Free energy of the spin-½ XXZ model on the honeycomb lattice with two types of bond at T = 12

The infinite honeycomb lattice has sites A and B in each cell (x,y). With a bare letter meaning cell 0, the bonds of type 1 are the translates of A–B and A–B(−1,0); those of type 2 are the translates of A–B(0,−1). Each site has Pauli matrices X, Y, Z, and H is the sum of XᵢXⱼ + YᵢYⱼ + 3 ZᵢZⱼ over bonds of type 1 and 2 XᵢXⱼ + 2 YᵢYⱼ + 6 ZᵢZⱼ over bonds of type 2. Bound f = −T ln tr e^(−H/T) per site.

Bounds are rounded outwards (lower ones down, upper ones up). Gaps and their scale Δ come from the printed numbers, and Δ is rounded up.

Cover the lattice with copies of a tile of N sites. The product of their Gibbs states gives Nf ≤ −T ln tr e^(−H_tile/T) + ⟨cut bonds⟩ (Gibbs–Bogoliubov). For a lower bound, put bonds related by H's symmetries in one class, and divide each coupling in the tile by the share of its class that the tiles keep. H is then the mean of that tiling's symmetric images, and as f is concave in H, Nf is at least the scaled tile's free energy.

The tile 1 = B, 2 = A(0,1) has these levels, with Sᶻ = ΣZᵢ/2.
Sᶻ = 0: on ↑↓, ↓↑, [−6, 4; 4, −6] gives −10, −2
Sᶻ = ±1: 6
The trace is e^(5/6) + e^(1/6) + 2e^(−1/2) ≈ 4.6954, and the cut bonds average zero, so f ≤ −9.2794. It lacks a class of bond, and so gives no lower bound.

The tile 1 = B(0,−1), 2 = A, 3 = B, 4 = A(0,1), repeated by (1,0) and (0,2), has these levels.
Sᶻ = 0: on ↑↑↓↓, ↑↓↑↓, ↑↓↓↑, ↓↑↑↓, ↓↑↓↑, ↓↓↑↑, [9, 2, 0, 0, 0, 0; 2, −15, 4, 4, 0, 0; 0, 4, −9, 0, 4, 0; 0, 4, 0, −9, 4, 0; 0, 0, 4, 4, −15, 2; 0, 0, 0, 0, 2, 9] gives −20.635, −3 − 2√37, −9, −3.558, −3 + 2√37, 9.193
Sᶻ = ±1: on ↑↑↑↓, ↑↑↓↑, ↑↓↑↑, ↓↑↑↑, [3, 4, 0, 0; 4, −3, 2, 0; 0, 2, −3, 4; 0, 0, 4, 3] gives −1 − 4√2, 1 − 2√5, −1 + 4√2, 1 + 2√5
Sᶻ = ±2: 15
With them unrounded, the trace is e^(1.72) + e^(1.26) + e^(3/4) + 2e^(0.55) + e^(0.30) + … ≈ 22.865, so f ≤ −9.3888. Scaling 2–3 by 4 makes the trace e^(2.37) + e^(2.20) + 2e^(1.71) + 2e^(0.41) + 2 + … ≈ 39.00, so f ≥ −10.9907.

These are the bounds from the tiles found to keep the most squared coupling, with times that leave out that search.
N | bonds kept | f ≥ | f ≤ | time
2 | 1 of 3 | – | −9.2794 | <0.01 s
4 | 3 of 6 | −10.9907 | −9.3888 | 0.01 s
6 | 5 of 9 | −10.5989 | −9.4254 | 0.01 s
8 | 8 of 12 | −10.1647 | −9.4986 | 0.03 s
12 | 13 of 18 | −10.0391 | −9.5353 | 2 s

Now order the sites by y, then x, then letter. Give each a shield, a few earlier sites, and let h be its bonds to earlier sites. By strong subadditivity, f is at least the mean over sites of ⟨h⟩ − T[S(site and shield) − S(shield)]. Each term alone is at least −T ln λmax(R), where R is e^(−h/T) traced over the site.
A has the earlier neighbours B(−1,0), B(0,−1), and R has eigenvalues 2.091, 2.238, 2.713 (×2). Its shield then grows by B(1,−1), B(2,−1), B(−2,0).
B has the earlier neighbour A, and R = 2.081. Its shield then grows by B(1,−1), B(−1,0), B(2,−1), B(−2,0).
So −6 ln(2.713 × 2.081) gives f ≥ −10.39. The Markov entropy decomposition instead minimizes that mean over density matrices that agree wherever their images under H's symmetries overlap, with shields grown to k sites. Its gap to the best tiling's f ≤ −9.5353 is given relative to Δ = 1.43, the most that the best lower bound lets f lie below −T ln 2.
k | unknown averages | f ≥ | gap/Δ | time
1 | 6 | −10.0306 | 35% | 0.08 s
2 | 8 | −9.8656 | 23% | 0.08 s
3 | 34 | −9.7635 | 16% | 0.1 s
4 | 117 | −9.7465 | 15% | 0.2 s
5 | 470 | −9.7465 | 15% | 2 s

These are some uncertified averages in the density matrices that attain those bounds, with a dash where none of them holds the sites.
average | k = 1 | k = 2 | k = 5
⟨XX⟩ on A, B | −0.109 | −0.072 | −0.096
⟨ZZ⟩ on A, B | −0.406 | −0.339 | −0.252
⟨XX⟩ on A, B(0,−1) | −0.200 | −0.228 | −0.232
⟨ZZ⟩ on A, B(0,−1) | −0.511 | −0.523 | −0.483
⟨ZZ⟩ on B(−1,0), B(0,−1) | 0.715 | 0.326 | 0.121
⟨ZZ⟩ on A, B(1,−1) | – | −0.933 | −0.057

For comparison, the high-temperature series −T ln 2 − (33/2)T⁻¹ − 15T⁻² + (477/4)T⁻³ is no bound. It is set beside the bounds on f here.
T | k = 4 ≥ | tiles ≤ | series
48 | −33.621 | −33.572 | −33.620
24 | −17.344 | −17.244 | −17.340
12 | −9.747 | −9.535 | −9.728
6 | −6.955 | −6.441 | −6.773
3 | −6.638 | −5.650 | −4.829